Bazley's bounds for a two-electron quantum dot, with truncated Coulomb repulsion

Two electrons in ℝ² have H = ½(p₁² + p₂² + r₁² + r₂²) + V in oscillator units, with V = 8/(0.5 + r) at distance r. E is the second level with relative angular momentum 4 (a singlet) and an unexcited centre of mass.

Bounds are rounded outwards (lower ones down, upper ones up). Gaps and other percentages come from the printed numbers.

Write the state as f(r) times the free r⁴ exp(−r²/4). On f, H = 6 + K + V, and means ⟨…⟩ have the weight r⁹ exp(−r²/2). Here Krᵏ = k rᵏ − k(k + 8) rᵏ⁻², so Kr² = −20 + 2r² and Kr⁴ = −48r² + 4r⁴. ⟨Krᵏ⟩ = 0 and ⟨r⟩ = μ = (315/128)√(π/2) ≈ 3.084328 give ⟨r²⟩ = 10, ⟨r³⟩ = 11μ, ⟨r⁴⟩ = 120, ⟨r⁵⟩ = 143μ, ⟨r⁶⟩ = 1680, ⟨r⁷⟩ = 2145μ, ⟨r⁸⟩ = 26880 and ⟨r⁹⟩ = 36465μ.

K has eigenfunctions f₀ = 1, f₁ = 1 − (1/10)r² and f₂ = 1 − (1/5)r² + (1/120)r⁴, at 0, 2 and 4, and ⟨f₁²⟩ = ⟨1 − (1/5)r² + (1/100)r⁴⟩ = 1 − 2 + 6/5 = 1/5 and ⟨f₂²⟩ = ⟨1 − (2/5)r² + (17/300)r⁴ − (1/300)r⁶ + (1/14400)r⁸⟩ = 1 − 4 + 34/5 − 28/5 + 28/15 = 1/15. If P projects on the first n, Schwarz's inequality gives Bazley's V ≥ P(PV⁻¹P)⁻¹P. K plus this smaller operator is an n × n matrix with all other levels untouched, so its levels are lower bounds. V⁻¹ = (0.5 + r)/8 needs
⟨f₀|0.5 + r|f₀⟩ = ⟨1/2 + r⟩ = 1/2 + μ
⟨f₀|0.5 + r|f₁⟩ = ⟨1/2 + r − (1/20)r² − (1/10)r³⟩ = 1/2 + μ − 1/2 − (11/10)μ = −(1/10)μ
⟨f₁|0.5 + r|f₁⟩ = ⟨1/2 + r − (1/10)r² − (1/5)r³ + (1/200)r⁴ + (1/100)r⁵⟩ = 1/10 + (23/100)μ
⟨f₀|0.5 + r|f₂⟩ = ⟨1/2 + r − (1/10)r² − (1/5)r³ + (1/240)r⁴ + (1/120)r⁵⟩ = −(1/120)μ
⟨f₁|0.5 + r|f₂⟩ = ⟨1/2 + r − (3/20)r² − (3/10)r³ + (17/1200)r⁴ + (17/600)r⁵ − (1/2400)r⁶ − (1/1200)r⁷⟩ = −(43/1200)μ
⟨f₂|0.5 + r|f₂⟩ = ⟨1/2 + r − (1/5)r² − (2/5)r³ + (17/600)r⁴ + (17/300)r⁵ − (1/600)r⁶ − (1/300)r⁷ + (1/28800)r⁸ + (1/14400)r⁹⟩ = 1/30 + (137/1600)μ.
Normalized, V⁻¹ ≈ [[0.4480, −0.08621, −0.01244], [−0.08621, 0.5059, −0.1196], [−0.01244, −0.1196, 0.5577]], which is inverted before rounding.
For n = 2, inverting and adding K gives [[2.308, 0.393], [0.393, 4.044]], with second eigenvalue 3.176 + √(0.868² + 0.393²) ≈ 4.129. Merging all its eigenvalues, 2.223 and 4.129, with the untouched 4, 6, … leaves E − 6 ≥ 4.000.
For n = 3, inverting and adding K gives [[2.319, 0.429, 0.144], [0.429, 4.162, 0.473], [0.144, 0.473, 5.898]], with second eigenvalue 4.120 < 6, so E − 6 ≥ 4.120.

Rayleigh–Ritz in the same functions gives upper bounds. Here are the bounds on E − 6, with gaps relative to V's shift of this level, about 2.12.
n | lower | upper | gap
2 | 4.000 | 4.294 | 14%
3 | 4.1200 | 4.1241 | 0.19%
4 | 4.1212 | 4.1225 | 0.061%
8 | 4.121969 | 4.122029 | 0.0028%
16 | 4.1220148 | 4.1220172 | 0.00011%
32 | 4.122016880 | 4.122016953 | 3.4×10⁻⁶%
The last step divides the gap by 0.00011/(3.4×10⁻⁶) ≈ 32, and 92% of the rest is the lower bound's, measured from the middle of the final enclosure. Inner projections and Rayleigh–Ritz on 12 powers of r, odd ones included (70 ms), give 4.1220169466 ≤ E − 6 ≤ 4.1220169483. Altogether 10.1220169466 ≤ E ≤ 10.1220169483.